Handy–Bessis bounds for the well 2x⁸ − 2x⁶ + x⁴ + 0.5x²

A particle on the whole line has H = p² + V, with V = 2x⁸ − 2x⁶ + x⁴ + 0.5x² and ħ = 2m = 1. Bound the lowest level, E₀.

Bounds, including derived ones, are rounded outwards (lower ones down, upper ones up). Widths come from the printed numbers.

The lowest state has no node, so μₜ = ∫xᵗψ dx are the moments of a positive measure. For a test function h, (H − E)h = R with
  R = −h″ + (2x⁸ − 2x⁶ + x⁴ + 0.5x² − E)h.
At E = E₀, ∫Rψ dx = 0. Taking h = xᵗ for even t gives
  2μₜ₊₈ − 2μₜ₊₆ + μₜ₊₄ + 0.5μₜ₊₂ − Eμₜ − t(t − 1)μₜ₋₂ = 0
With μ₀ = 1, in terms of E, μ₂, μ₄ and μ₆,
  μ₈ = 0.5E − 0.25μ₂ − 0.5μ₄ + μ₆
  μ₁₀ = 1 + 0.5E − 0.25μ₂ + 0.5Eμ₂ − 0.75μ₄ + 0.5μ₆
  μ₁₂ = 1 + 0.25E + 5.875μ₂ + 0.5Eμ₂ − 0.5μ₄ + 0.5Eμ₄ − 0.25μ₆
  μ₁₄ = (8 − 2E + 97μ₂ + 4Eμ₂ + 240μ₄ + 8Eμ₄ − 12μ₆ + 8Eμ₆)/16
  μ₁₆ = (−4 − 6E + 4E² + 51μ₂ − 4Eμ₂ + 247μ₄ + 436μ₆ + 16Eμ₆)/16

Their Hankel matrix must be positive. For instance,
  μ₄μ₈ − μ₆² = 0.5Eμ₄ − 0.25μ₂μ₄ − 0.5μ₄² + μ₄μ₆ − μ₆² ≥ 0
  μ₆μ₁₀ − μ₈² = (−4E² + 4Eμ₂ + 8Eμ₄ + 16μ₆ − 8Eμ₆ − μ₂² − 4μ₂μ₄ + 4μ₂μ₆ + 8Eμ₂μ₆ − 4μ₄² + 4μ₄μ₆ − 8μ₆²)/16 ≥ 0
Where that fails, some h has R > 0, which the integral above forbids at E₀. At E = 1.24,
  h = x⁴ − 6x² + 9.4
  h″ = 12x² − 12
  R = 2x¹² − 14x¹⁰ + 31.8x⁸ − 24.3x⁶ + 5.16x⁴ + 0.14x² + 0.344
R is positive, with minimum 0.14 at x ≈ ±0.813. As h > 0 too, the local energy E + R/h exceeds E, and E₀ > 1.24 (Barta).
At E = 1.3,
  h = x⁶ + 100x⁴ − 616x² + 947
  h″ = 30x⁴ + 1200x² − 1232
  R = 2x¹⁴ + 198x¹² − 1431x¹⁰ + 3226.5x⁸ − 2461.3x⁶ + 479x⁴ + 74.3x² + 0.9
R is positive, with minimum 0.44 at x ≈ ±0.817. Also h > 0, so E₀ > 1.3.
At E = 1.7,
  h = x⁶ − 14x⁴ + 65x² − 80
  h″ = 30x⁴ − 168x² + 130
  R = 2x¹⁴ − 30x¹² + 159x¹⁰ − 303.5x⁸ + 216.3x⁶ − 53.7x⁴ + 17.5x² + 6
R is positive, with minimum 3.2 at x ≈ ±1.18. Here h changes sign at x ≈ ±1.38. Kept only where h < 0, so that hR < 0, the test function is a trial state of energy below E, so E₀ < 1.7.
At E = 1.52,
  h = x⁸ − 4x⁶ − 30x⁴ + 190x² − 256
  h″ = 56x⁶ − 120x⁴ − 360x² + 380
  R = 2x¹⁶ − 10x¹⁴ − 51x¹² + 436.5x¹⁰ − 925.52x⁸ + 637.08x⁶ + 4.6x⁴ − 56.8x² + 9.12
R is positive, with minimum 1.7 at x ≈ ±0.460. Here h changes sign at x ≈ ±1.50, so E₀ < 1.52.
The table has the best bounds found as more moments are used, each with an exactly checked h. Diagonalization guides the search for E. The interval's width is relative to the first excitation energy, E₁ − E₀ ≈ 3.80.

moments up to | largest parity block | E₀ | width | seconds
x⁸ | 3 | ≥ −0.1 | — | 0.01
x¹⁰ | 3 | ≥ −0.1 | — | 0.01
x¹² | 4 | ≥ 1.29 | — | 0.02
x¹⁴ | 4 | [1.32, 1.60] | 0.074 | 0.02
x¹⁶ | 5 | [1.33, 1.49] | 0.042 | 0.02
x²⁰ | 6 | [1.376, 1.427] | 0.013 | 0.03
x²⁴ | 7 | [1.394, 1.4043] | 0.0027 | 0.03
x²⁸ | 8 | [1.40232, 1.4039] | 4.2×10⁻⁴ | 0.04
x³² | 9 | [1.40235, 1.402656] | 8.1×10⁻⁵ | 0.05
x⁴⁰ | 11 | [1.402603, 1.4026121] | 2.4×10⁻⁶ | 0.07

Any positive factor may multiply both the measure and the test function, which changes the recursion. With moments up to x¹⁴, and factors scaled to the diagonalized state's size:

factor | E₀ | width
exp(−0.4x²) | [1.25, 1.68] | 0.11
exp(−x²) | [1.09, 1.51] | 0.11
exp(−2x²) | [1.24, 1.72] | 0.13
exp(−0.3x⁴) | [0.98, 1.56] | 0.15
exp(−0.8x⁴) | [−23.1, 1.63] | 6.5
exp(−2x⁴) | ≤ 2.3 | —

None of these factors narrows the interval.

Perturbation theory about the oscillator 4x², whose lowest state is exp(−x²), multiplies that state by 1 + h₁ + h₂ + …, with
  h₁ = (43x² − 46x⁴ − 16x⁶ − 16x⁸)/256
  h₂ = (26766600x² + 17909115x⁴ + 9254140x⁶ + 4156740x⁸ + 1429344x¹⁰ + 521920x¹² + 115200x¹⁴ + 26880x¹⁶)/13762560
Its partial sums, of the terms as rounded, compare with the best bounds on E₀ as follows.

order | energy term | sum | (sum − nearer bound)/(E₁ − E₀)
0 and 1 | 213/128 ≈ 1.664 | 1.664 | 0.069
2 | −31865/8192 ≈ −3.890 | −2.226 | −0.95
3 | ≈ 190.039 | 187.813 | 49

Let E* be the lowest level for odd states. With test functions x h,
  R = −h″ − 2x⁻¹h′ + (2x⁸ − 2x⁶ + x⁴ + 0.5x² − E)h
  2μₜ₊₈ − 2μₜ₊₆ + μₜ₊₄ + 0.5μₜ₊₂ − Eμₜ − t(t + 1)μₜ₋₂ = 0
  μ₈ = 0.5E − 0.25μ₂ − 0.5μ₄ + μ₆
  μ₁₀ = 3 + 0.5E − 0.25μ₂ + 0.5Eμ₂ − 0.75μ₄ + 0.5μ₆
  μ₁₂ = 3 + 0.25E + 9.875μ₂ + 0.5Eμ₂ − 0.5μ₄ + 0.5Eμ₄ − 0.25μ₆
At E = 4.9,
  h = x¹⁰ − 200x⁶ + 3000x⁴ − 11600x² + 14010
  h′ = 10x⁹ − 1200x⁵ + 12000x³ − 23200x
  h″ = 90x⁸ − 6000x⁴ + 36000x² − 23200
  R = 2x¹⁸ − 2x¹⁶ − 399x¹⁴ + 6400.5x¹² − 29404.9x¹⁰ + 54010x⁸ − 37140x⁶ + 1910x⁴ + 3845x² + 951
R is positive, with minimum 150 at x ≈ ±0.973. Also h > 0, so E* > 4.9.
At E = 5.4,
  h = x⁸ − 50x⁴ + 201x² − 231.3
  h′ = 8x⁷ − 200x³ + 402x
  h″ = 56x⁶ − 600x² + 402
  R = 2x¹⁶ − 2x¹⁴ − 99x¹² + 502.5x¹⁰ − 920x⁸ + 566.6x⁶ + 139.2x⁴ − 201.05x² + 43.02
R is positive, with minimum 2.3 at x ≈ ±0.624. Here h changes sign at x ≈ ±1.64, so E* < 5.4.
Moments up to x⁴⁰ put E* in [5.201655, 5.201675], and E* − E₀ in [3.7990429, 3.7990720].